Moment hierarchy for the spin-1/2 XY model in a field on the Kekulé honeycomb lattice, J = (−0.4, 1), h = 0.4

Spins 1/2 with Pauli matrices X, Y, Z sit on the infinite Kekulé honeycomb lattice. Its 2D cell has six sites (A1 to A6), and A6(0,−1) is A6 shifted by (0,−1) cells. Each cell's nine bonds form two symmetry classes:
class 1, J₁ = −0.4: A1–A2, A1–A4, A2–A3, A3–A6, A4–A5, A5–A6 (making hexagons)
class 2, J₂ = 1: A1–A6(0,−1), A2–A5(1,−1), A3–A4(1,0) (making dimers)
H = Σ J (XᵢXⱼ + YᵢYⱼ) − h Σ Zᵢ counts each bond once, with h = 0.4. Bound the ground-state energy per site, e.

Bounds and proved ranges are rounded outwards (lower ends down, upper ends up), and a tiny safety margin can shift even round values. Gaps and percentages come from the printed numbers.

Let t₁, t₂ be the means of ⟨XX + YY⟩ over each class and m that of ⟨Z⟩ over the sites. Then e = −0.4 t₁ + 0.5 t₂ − 0.4 m. Averaged over spin rotations about z, a bond has ⟨XX⟩ = ⟨YY⟩ = t/2. Squares give a first bound. Products are symmetrized, so that anticommuting strings cancel, and a string outside H is bounded by ±1.
Call A1 site 0 and A2, A4, A6(0,−1) sites 1 to 3, with T₁ = X₀X₁+X₀X₂+Y₀Y₁+Y₀Y₂, T₂ = X₀X₃+Y₀Y₃ and T₃ = Z₀. For V = 3.1 − 0.4 T₁ + T₂ − 0.8 T₃,
  0 ≤ V² = 9.61 − 2.48 T₁ + 6.2 T₂ − 4.96 T₃ + 0.16 T₁² − 0.8 T₁T₂ + 0.64 T₁T₃ + T₂² − 1.6 T₂T₃ + 0.64 T₃².
On average T₁ = 2t₁, T₂ = t₂, T₃ = m, T₁² ≤ 12, T₁T₂ ≥ −4, T₁T₃ = 0, T₂² ≤ 4, T₂T₃ = 0 and T₃² = 1, so −4.96 t₁ + 6.2 t₂ − 4.96 m ≥ −19.37.
Multiplying by 5/62 gives e ≥ −1.5621.

Any state bounds e from above. These repeat a unit along the given cell vectors, perhaps with commuting or disjoint gates on top, so that interval arithmetic can evaluate them on the infinite lattice.
optimized unit | repeated by | e ≤
18 unentangled spins | (1,1) (1,−2) | −0.8322
18 spins with 27 commuting gates exp(−iθSᶻSᶻ), one a bond, in local axes | (1,1) (1,−2) | −1 + 10⁻⁶
one 14-site and one 10-site cluster | (2,−2) (1,1) | −1.0395
one 12-site cluster joined by three 4-site gates | (1,0) (1,−2) | −1.0509

The matrix ⟨P†Q⟩ over any list of operators is positive semidefinite in every state. A ground state averaged over symmetries keeps its energy, so entries can be equated under translations and 12 point operations, and many vanish or coincide by spin symmetries and time reversal. Optimizing over the remaining entries, or moments, is a semidefinite program, whose dual certificate is verified in interval arithmetic. The list is centred on A1, with 1 included, and reach is the sum of an operator's sites' distances from the centre, in bonds. For example, with A1, A2, A6(0,−1), A4 as sites 0 to 3, the matrix's real part includes
P \ Q | X₀ | X₁ | X₂ | iZ₀Y₂ | iZ₀Y₃
X₀ | 1 | (1/2)t₁ | (1/2)t₂ | (1/2)t₂ | (1/2)t₁
X₁ | (1/2)t₁ | 1 | ⟨X₁X₂⟩ | 0 | 0
X₂ | (1/2)t₂ | ⟨X₁X₂⟩ | 1 | −⟨Z₀Z₂⟩ | 0
iZ₀Y₂ | (1/2)t₂ | 0 | −⟨Z₀Z₂⟩ | 1 | ⟨X₁X₂⟩
iZ₀Y₃ | (1/2)t₁ | 0 | 0 | ⟨X₁X₂⟩ | 1

rung | operators added (how many) | moments | e ≥ | relative gap to −1.0509 | uncertified t₁, t₂, m | seconds
1 | X, Y, Z to reach 1 (12); H's own bond strings to reach 1 (6) | 12 | −1.3102 | 25% | 1.11, −1.56, 0.21 | <0.1
2 | X, Y, Z to reach 4 (93); H's own bond strings to reach 5 (42) | 194 | −1.2925 | 23% | 0.99, −1.67, 0.15 | 0.1
3 | other Pauli strings on bonds to reach 3 (63) | 416 | −1.1130 | 5.9% | 0.67, −1.62, 0.08 | 0.3
4 | products of spins two steps apart to reach 2 (81) | 873 | −1.0936 | 4.1% | 0.60, −1.65, 0.06 | 0.8
5 | three-spin products to reach 2 (81) | 1318 | −1.0849 | 3.2% | 0.53, −1.71, 0.05 | 2
6 | X, Y, Z to reach 5 (138); other Pauli strings on bonds to reach 5 (147); products of spins two steps apart to reach 4 (243); three-spin products to reach 5 (324) | 6808 | −1.0721 | 2.0% | 0.38, −1.83, 0.01 | 84
Three-spin products live on connected triples.

Starting from rung 5's −1.0849, each group of operators is either dropped or extended by one shell, and the extensions' gains were used to choose rung 6:
operators | e ≥ if dropped | next reach (how many) | moments | e ≥ if extended
X, Y, Z | −1.1015 | 5 (138) | 1769 | −1.0841
H's own bond strings | −1.0862 | 7 (72) | 1656 | −1.0847
other Pauli strings on bonds | −1.1042 | 5 (147) | 1949 | −1.0773
products of spins two steps apart | −1.0917 | 4 (243) | 2616 | −1.0806
three-spin products | −1.0936 | 3 (243) | 1752 | −1.0778
Dropping other Pauli strings on bonds costs most, 0.0193 or 57% of that rung's gap. Of the extensions that were run, that of other Pauli strings on bonds gains most, 0.0076 or 22% of that rung's gap.

Rung 6 raises the −1.5621 worked out above to −1.0721, with a separate certificate that isn't printed. So −1.0721 ≤ e ≤ −1.0509, which is 0.2187 to 0.2399 below the unentangled state's −0.8322. Diagonalizing 12 sites with periods (1,0) (1,−2) gives an uncertified −1.0808, which the lower bound rules out for the infinite lattice. Minimizing and maximizing a mean under rung 5 and e ≤ −1.0509 bounds it too.
symmetry-averaged mean | rung 6, uncertified | best trial state | proved range
t₁ | 0.379 | 0.232 | 0.161 to 0.891
t₂ | −1.832 | −1.916 | −1.973 to −1.268
m | 0.011 | 0.000 | −0.043 to 0.244
XX on A1–A3 (2 steps) | 0.050 | not run | −0.167 to 0.414
XX on A1–A3(−1,0) (2 steps) | −0.163 | not run | −0.277 to −0.076
XX on A1–A6 (3 steps) | 0.026 | not run | −0.376 to 0.509
XX on A1–A2(−1,0) (3 steps) | 0.143 | not run | not run
XX on A1–A1(1,0) (4 steps) | 0.060 | not run | not run

At other values of h, rung 5 and a state with commuting gates, its repeating unit and angles chosen afresh for each row, give these bounds, beside the rung's uncertified means:
h | e ≥ | e ≤ | relative gap | t₁ | t₂ | m | XX on A1–A3
0 | −1.0792 | −0.9999 | 7.9% | 0.44 | −1.80 | 0.00 | 0.07
0.2 | −1.0801 | −0.9999 | 8.0% | 0.46 | −1.79 | 0.01 | 0.08
0.6 | −1.1056 | −1.0220 | 8.2% | 0.65 | −1.50 | 0.16 | 0.16
0.8 | −1.1490 | −1.0731 | 7.1% | 0.69 | −1.31 | 0.27 | 0.20
1.2 | −1.3071 | −1.2661 | 3.2% | 0.62 | −0.83 | 0.53 | 0.25